Hydrogen in a hard sphere with a trigonal field

In atomic units and without spin, H = ½p² − 1/r + 9(x³ − 3xy²) in the continuum ball r < 1, with ψ = 0 at its wall. Enclose E, the lowest level with L_z ≡ 0 mod 3, even parity in y and even parity in z. Levels are counted within that sector.

Bounds are rounded outwards (lower ones and floors down, upper ones up). Gaps come from the printed numbers.

Split off U = 9(x³ − 3xy²), which is at least −9 in the ball. The rest separates, and local energies bound its first levels:
level | orbital (m) | at least | with U = −9
1 | 1s | 2.37 | −6.63
2 | 3d (0) | 14.96 | 5.96
3 | 2s | 16.57 | 7.57
4 | 4f (3) | 22.89 | 13.89
5 | 5g (0) | 32.03 | 23.03

Try f = (1 − r)Y(0, 0), where Y(ℓ, m) are normalized spherical harmonics with Condon–Shortley signs, taken real and going as cos mφ.
  (x³ − 3xy²)Y(0, 0) = r³[−(2√70/35)Y(3, 3)], and ⟨r³⟩ = 5/28.
With ⟨½p²⟩ = 5 and ⟨1/r⟩ = 5/2, E ≤ 5 − 2.5 ≤ 2.50, and the variance is 4.872. Temple's bound E ≥ ⟨H⟩ − variance/(ρ − ⟨H⟩) needs a floor ρ under level 2 but above ⟨H⟩, and 5.96 is one.

To raise it, replace U by sU − 9(1 − s), so that every level rises with s. A floor ρ for one level then stays valid at larger s. There, each negative root of (H − ρ)v = μ(H − ρ)²v in a basis gives a floor ρ + 1/μ for one of the levels below (Lehmann). With 123 polynomials, and each s chosen beforehand from their Ritz values:
s | floor used | new floors, from level 1 | seconds, given the matrices
0.95 | 23.03 for level 5 | 1.88, 14.36, 15.93, 22.65 | 0.007
1 | 22.65 for level 4 | 2.33, 14.79, 16.36 | 0.006
With ρ = 14.79 as the floor for level 2, the single function f gives about 2.500 − 4.872/12.29, so E ≥ 2.10. Four orthogonal functions, each normalized, do better:
function | row of H | row of H² | coefficient
(1 − r)Y(0, 0) | 2.5000, 1.3229, −1.0593, 0 | 11.1221, 41.1706, −33.4998, −15.7111 | 100
(1 − r)(r − 1/2)Y(0, 0) | 1.3229, 17.5000, −1.4013, −0.6732 | 41.1706, 450.4168, −77.4217, −88.2403 | −9
r³(1 − r)Y(3, 3) | −1.0593, −1.4013, 26.1250, 11.7094 | −33.4998, −77.4217, 1073.6740, 2059.4832 | 4
r³(1 − r)(r − 3/4)Y(3, 3) | 0, −0.6732, 11.7094, 65.5417 | −15.7111, −88.2403, 2059.4832, 8403.1407 | −1
That mixture has ⟨H⟩ ≈ 23667.4825/10098 ≈ 2.3438, ⟨H²⟩ ≈ 63032.1569/10098 ≈ 6.2420 and variance 0.749, so 2.283 ≤ E ≤ 2.344.

Lehmann's lower bound is Temple's for the best mixture. Here it and Ritz's upper bound use polynomials in r, x, y and z that vanish at the wall, and Δ ≈ 12.5 is the distance to level 2.
degree | functions | Lehmann from 5.96 | Lehmann from 14.79 | Ritz | gap/Δ | seconds, given the matrices
1 | 1 | 1.0 | 2.10 | 2.51 | 0.033 | 0.004
2 | 2 | 1.93 | 2.25 | 2.39 | 0.011 | 0.004
3 | 4 | 2.12 | 2.303 | 2.375 | 0.0058 | 0.004
4 | 7 | 2.23 | 2.324 | 2.338 | 0.0011 | 0.004
5 | 11 | 2.3294 | 2.33214 | 2.33310 | 7.7e-5 | 0.004
7 | 23 | 2.33213 | 2.33278 | 2.33292 | 1.1e-5 | 0.005
9 | 41 | 2.3328942 | 2.3328974 | 2.3328988 | 1.1e-7 | 0.006

The best function has ⟨x³ − 3xy²⟩ ≈ −0.00924 (f has 0), and its largest weights are 0.9979 on Y(0, 0), 0.0020 on Y(3, 3), 1.5e-5 on Y(2, 0), 1.9e-6 on Y(6, 6) and 4.9e-7 on Y(4, 0) (uncertified).

Scaling the applied field:
factor | steps in s | level 2's floor before | after | lower | upper
0.1 | 0 | 14.06 | 14.06 | 2.3735 | 2.3736
0.3 | 1 | 12.26 | 14.95 | 2.3703 | 2.3704
0.7 | 2 | 8.66 | 14.88 | 2.3539 | 2.3540
1 | 2 | 5.96 | 14.79 | 2.3328 | 2.3329
1.3 | 2 | 3.26 | 14.65 | 2.3039 | 2.3040